A strict-correlation bound on the ground state of three electrons hopping on 8 sites in a row

A finite lattice model has three spin-polarized electrons, at most one per site. The sites are at A 0, B 1, C 2, D 3, E 4, F 5, G 6, H 7. The Coulomb pair energy 120/r is rounded to w = 120, 60, 40, 30, 24, 20, 17 at distances r = 1, 2, 3, 4, 5, 6, 7. A trap 6r² around D gives the rounded site energies v = A 54, B 24, C 6, D 0, E 6, F 24, G 54, H 96. With n_i counting the particles on site i, the Hamiltonian is Ĥ = T + Σ v_i n_i + W, where W is the total repulsion and T hops with amplitude −t = −10 along the bonds AB, BC, CD, DE, EF, FG, GH. E₀ is its lowest eigenvalue.

Bounds are rounded outwards (lower ones down, upper ones up). Gaps come from the printed numbers.

The pair energies are
    B   C   D   E   F   G   H
A 120  60  40  30  24  20  17
B     120  60  40  30  24  20
C         120  60  40  30  24
D             120  60  40  30
E                 120  60  40
F                     120  60
G                         120

Upper bounds. Without hopping, the best configuration (list of occupied sites) is BDF, with repulsion 60 + 30 + 60 = 150 and site energy 48, so E₀ ≤ 198. A trial vector from diagonalizing 56 states gives E₀ ≤ 172.26, with ⟨n⟩ = A 0.38, B 0.59, C 0.12, D 0.77, E 0.15, F 0.48, G 0.47, H 0.03 (rounding makes them total 2.99). Gaps are relative to the 25.74 that hopping gains.

Lower bounds. For any potential u, Ĥ = (T + Σ (v_i + u_i) n_i) + (W − Σ u_i n_i). The first part describes free fermions, and is at least the sum of its lowest filled levels, which are rounded down here. The second is classical, and is at least its minimum over the 56 configurations.
1. Take u = 0. The filled levels sum to −12.66 + 1.20 + 12.06 = 0.60. The classical minimum is 87, at ADH (tied with AEH). So E₀ ≥ 87.60 (gap 329%).
2. Take u = −v, which leaves bare hopping. The filled levels sum to −18.80 − 15.33 − 10.00 = −44.13. The classical minimum is 150 + 48 = 198, at BDF. So E₀ ≥ 153.87 (gap 71%).
3. Take the mean field of the trial occupations, Σ_{j≠i} w_ij ⟨n_j⟩, rounded and shifted: u = (9, 12, 103, 6, 96, 28, 0, 9). The filled levels sum to 3.97 + 31.58 + 41.37 = 76.92. The classical minimum is 124 − 208 = −84, at CEH. So E₀ ≥ −7.08 (gap 697%).
4. Maximize over u, which is Kohn–Sham theory with the strictly correlated functional, and round: u = (26, 52, 78, 78, 78, 52, 26, 0). The filled levels sum to 61.11 + 64.02 + 70.45 = 195.58. The classical minimum is 150 − 182 = −32, at ACE (tied with ACF, ADF, BDF, BDG, BEG, CEG and CEH). So E₀ ≥ 163.58 (gap 34%).

Before u is rounded, mixtures of the free ground states and of the classical minima share one density, A 0.31, B 0.59, C 0.27, D 0.58, E 0.28, F 0.52, G 0.40, H 0.05 (uncertified). The determinant of the filled levels is itself a trial state, with energy at most 182.0. The gap of 8.68 has two sources: the trial vector lies 4.50 above step 4's sum of levels and 4.18 above its classical minimum. Eight of the vector's likeliest configurations are
configuration | repulsion W | Σu | W − Σu above its minimum | probability
BDF | 60 + 30 + 60 = 150 | 182 | 0 | 0.237
BDG | 60 + 24 + 40 = 124 | 156 | 0 | 0.217
ADF | 40 + 24 + 60 = 124 | 156 | 0 | 0.158
ADG | 40 + 20 + 40 = 100 | 130 | 2 | 0.116
BEG | 40 + 24 + 60 = 124 | 156 | 0 | 0.071
ACF | 60 + 24 + 40 = 124 | 156 | 0 | 0.042
AEG | 30 + 20 + 60 = 110 | 130 | 12 | 0.021
ACG | 60 + 20 + 30 = 110 | 130 | 12 | 0.017

Changing the hopping, with u optimized anew and each gap relative to that hopping's gain:
t | E₀ ≥, with u = 0 | E₀ ≥, best u | E₀ ≤ | gap
2 | 98.5 | 194.51 | 195.97 | 72%
8 | 91.7 | 171.87 | 179.21 | 39%
10 | 87.6 | 163.58 | 172.26 | 34%
20 | 58.0 | 120.92 | 133.69 | 20%
80 | −185.2 | −141.53 | −123.41 | 5.6%
200 | −708.0 | −669.45 | −650.35 | 2.3%